Making a bootstrap see the offset charge of a Cooper-pair box with Josephson energy −3 cos φ − 0.5 cos 4φ

An island has H = 4(n − g)² + V in units of e²/2C, with V = −3 cos φ − 0.5 cos 4φ and offset charge g = 0.5. The phase has period 2π, and n = −i d/dφ counts Cooper pairs, with no cut-off. Bound the ground energy E₀.

Bounds, including those on the charging energy, ε and the shift, are rounded outwards (lower ones down, upper ones up). Gaps and percentages come from the printed numbers.

The charging energy is 4n² − 4n + 1. With u = exp(iφ), n − g has the same commutators as n, so squares alone can't prove more than the ground energy at g = 0. But charges are integers, which makes P = n(n − 1) nonnegative.

Subtracting
  1.6n(n − 1)
leaves the charging energy 2.4n² − 2.4n + 1, which is at least 0.4 for all real n. Its offset can only raise the energy, so E₀ ≥ 0.4 + min ε, where ε is the local energy of any exp F under 2.4n² + V. Take
  F = 0.71 cos φ + 0.01 cos 4φ
  ∂F = −0.71 sin φ − 0.04 sin 4φ
  ε = −0.60684 − 1.296 cos φ + 0.60492 cos 2φ − 0.06816 cos 3φ − 0.116 cos 4φ + 0.06816 cos 5φ + 0.00192 cos 8φ
A sum of squares proves ε ≥ −1.44, so E₀ ≥ −1.04. On the charge states −1, 0, 1, 2,
  H = [9, −1.5, 0, 0; −1.5, 1, −1.5, 0; 0, −1.5, 1, −1.5; 0, 0, −1.5, 9],
and the vector (0.15, 1, 1, 0.15) gives E₀ ≤ −0.7310.

Level L imposes ⟨O†O⟩ ≥ 0 on products of up to L of V's exponentials, or up to L − 1 and one charge, and ⟨O†PO⟩ ≥ 0 on products of up to L − 1. The duals are checked exactly. The gap is the distance to the best upper bound, relative to the shift E₀(g) − E₀(0) ≈ 0.203.

L | free moments | lower bound without P | with P | gap | seconds
1 | 10 | −1.34 | −1.25 | 2.5 | 0.01
2 | 32 | −0.9396 | −0.7455 | 0.046 | 0.04
3 | 56 | −0.9395123 | −0.7362116 | 5.9×10⁻⁶ | 0.2

A trial state with |n| ≤ 30 gives E₀ ≤ −0.7362104. At g = 0, the last bound without P and a similar trial state put E₀(0) in [−0.9395123, −0.9395122], so the shift lies in [0.2033006, 0.2033019]. At level 2 the heaviest term with P is about 2.3 O†PO, with O ≈ 1 − 0.2u − 0.2u⁻¹, rounded to tenths and without any smaller terms.

kept at level 3 (selected cases) | lower bound | part of the full gain
no P | −0.9396 | 0%
only ⟨P⟩ ≥ 0 | −0.8887 | 25.0%
⟨O†PO⟩ with up to one exponential | −0.7448 | 95.8%
everything | −0.7363 | 100%

The last optimum without P has ⟨n⟩ = g and ⟨n(n − 1)⟩ = −0.081, which no integer charge allows.

As the offset varies:

g | E₀, from level 3 and a trial state
0.1 | [−0.922501, −0.922499]
0.2 | [−0.875913, −0.875910]
0.3 | [−0.813598, −0.813595]
0.4 | [−0.758542, −0.758540]